Pairing of 12 active neutrons in the orbits below ²⁰⁸Pb: quasi-spin bounds

Above a frozen core, the model keeps five levels (f7/2, i13/2, p3/2, f5/2, p1/2) at ε = 0, 0.7, 1.4, 1.7, 2.3 MeV, with room for Ω = 4, 7, 2, 3, 1 time-reversed pairs. All 12 neutrons are paired (seniority 0). With p_j pairs in level j, and S₊ = Σ S_j₊ creating a pair in any state,
H = 1.4 p₂ + 2.8 p₃ + 3.4 p₄ + 4.6 p₅ − G S₊S₋, G = 0.6 MeV.
Bound the lowest energy E in this sector.

Bounds are rounded outwards (lower ones down, upper ones up), and the terms that go into them to the safe side. Gaps come from the printed numbers, unless stated otherwise.

The levels are quasi-spins 2, 7/2, 1, 3/2, 1/2, with S_j₊S_j₋ = p_j(Ω_j − p_j + 1). The Fermi sea p = (4, 2, 0, 0, 0) gives E ≤ 2.8 − 0.6·(4·1 + 2·6) = −6.8. The total quasi-spin is ≤ 17/2, so its Casimir gives S₊S₋ ≤ 6·12 = 72 and E ≥ 2.8 − 0.6·72 = −40.4. The state φ that attains 72 fills each level to 6/17, and has energy (6/17)·30.2 − 43.2 ≤ −32.54.

Cauchy–Schwarz. With weights w = 0.24, 0.37, 0.15, 0.18, 0.06 of sum 1, S₊S₋ ≤ Σ S_j₊S_j₋/w_j, so H ≥ Σ f_j(p_j) with convex f_j:
f₁ = −(0.6/0.24) p(5 − p), increments −10.00, −5.00, 0, 5.00
f₂ = 1.4 p − (0.6/0.37) p(8 − p), increments −9.95, −6.71, −3.46, −0.22, 3.02, 6.26, 9.51
f₃ = 2.8 p − (0.6/0.15) p(3 − p), increments −5.20, 2.80
f₄ = 3.4 p − (0.6/0.18) p(4 − p), increments −6.60, 0.07, 6.73
f₅ = 4.6 p − (0.6/0.06) p(2 − p), increments −5.40
The 6 smallest increments end at −5.20 (next: −5.00) and give p = (1, 2, 1, 1, 1), so E ≥ −10 − 16.66 − 5.2 − 6.6 − 5.4 ≥ −43.86.

Schur complement. The state φ draws 6 of 17 places without replacement, so its energy variance is (6·11/16)·[85.24/17 − (30.2/17)²] ≤ 7.666. Orthogonal to φ the quasi-spin is ≤ 15/2, so S₊S₋ ≤ 5·11 and H ≥ 2.8 − 0.6·55 = −30.2. With φ's energy rounded down, the lower root of (−32.542 − E)(−30.2 − E) = 7.666 gives E ≥ −34.38.

Two-level pieces. Write H as a sum of four pieces, each with one step of the spectrum and a share of G, so that E is at least the sum of their minima. With q pairs above level k, a piece is tridiagonal in q, for two quasi-spins that Perron–Frobenius makes maximal.
k | piece | quasi-spins | q | lowest ≥
1 | 1.4 q − 0.222 S₊S₋ | 2, 13/2 | 2 to 6 | −9.968
2 | 1.4 q − 0.228 S₊S₋ | 11/2, 3 | 0 to 6 | −13.909
3 | 0.6 q − 0.084 S₊S₋ | 13/2, 2 | 0 to 4 | −5.373
4 | 1.2 q − 0.066 S₊S₋ | 8, 1/2 | 0 to 1 | −4.526
Piece 1 has diagonal (−3.416, −4.458, −4.612, −3.878, −2.256) and off-diagonal −0.222·(√132, √240, √270, √192). Shifted by 9.968, its pivots are 6.55, 4.52, 2.74, 1.23, 0.013 > 0.
Piece 3 has diagonal (−4.032, −3.516, −2.664, −1.476, 0.048) and off-diagonal −0.084·(√192, √270, √240, √132). Shifted by 5.373, its pivots are 1.34, 0.847, 0.459, 0.208, 0.95 > 0.
Piece 4 has diagonal (−4.356, −2.826) and off-diagonal −0.066·(√66). Shifted by 4.526, its pivots are 0.170, 0.0088 > 0.
Summing all four, E ≥ −33.776.

Barta. No off-diagonal element of H is positive, so E is at least the least local energy Hψ/ψ of any ψ > 0. With the amplitude Π x_j^p_j on each placement of the 6 pairs, Hψ/ψ = Σ 2ε_j p_j − G[6 + (Σ p_j/x_j)(Σ (Ω_j − p_j) x_j)]. For x = 1, 0.862, 0.754, 0.718, 0.655, the five lowest of the 91 fillings p and the highest are
(0, 6, 0, 0, 0): 8.4 − 0.6·(6 + 6.9606·9.179) ≥ −33.535
(0, 1, 2, 3, 0): 17.2 − 0.6·(6 + 7.9909·9.827) ≥ −33.516
(0, 0, 2, 3, 1): 20.4 − 0.6·(6 + 8.35752·10.034) ≥ −33.516
(4, 2, 0, 0, 0): 2.8 − 0.6·(6 + 6.3202·8.627) ≥ −33.515
(0, 5, 1, 0, 0): 9.8 − 0.6·(6 + 7.1268·9.287) ≥ −33.512
(3, 0, 0, 2, 1): 11.4 − 0.6·(6 + 7.31224·9.26) ≥ −32.827
So E ≥ −33.535.

The projected BCS state (S₁₊ + 0.87 S₂₊ + 0.76 S₃₊ + 0.72 S₄₊ + 0.64 S₅₊)⁶|0⟩/6! has a squared norm of about 1770, the t⁶ coefficient of (1 + t)⁴ (1 + 0.7569 t)⁷ (1 + 0.5776 t)² (1 + 0.5184 t)³ (1 + 0.4096 t). It has ⟨p⟩ ≈ 1.75, 2.57, 0.606, 0.839, 0.233 and, from unrounded values, Σ 2ε_j⟨p_j⟩ ≤ 9.21582 and ⟨S₊S₋⟩ ≥ 70.82176, so E ≤ 9.21582 − 0.6·70.82176 ≤ −33.2772. Barta's least and greatest local energies Hψ/ψ for a converged ψ > 0 (91 components, 20 ms) give −33.2777 ≤ E ≤ −33.2776, with ⟨p⟩ ≈ 1.76, 2.57, 0.605, 0.834, 0.235. That upper bound is a gain of 26.4776 MeV on the sea, of which this projected state misses 0.0015%.

The column G = 0.6 gives the gap from each lower bound above to −33.2776, as a share of that gain. The other two use their own gains, and retuned, unrounded bounds.
method | G = 0.15 | G = 0.6 | G = 2.4 | time
Casimir | 163% | 27% | 6.1% | <1 ms
Cauchy–Schwarz | 50% | 40% | 37% | 0.1 s
Schur | 120% | 4.2% | 0.035% | <1 ms
two-level pieces | 31% | 1.9% | 0.11% | 70 ms
Barta | 17% | 0.97% | 0.054% | 30 ms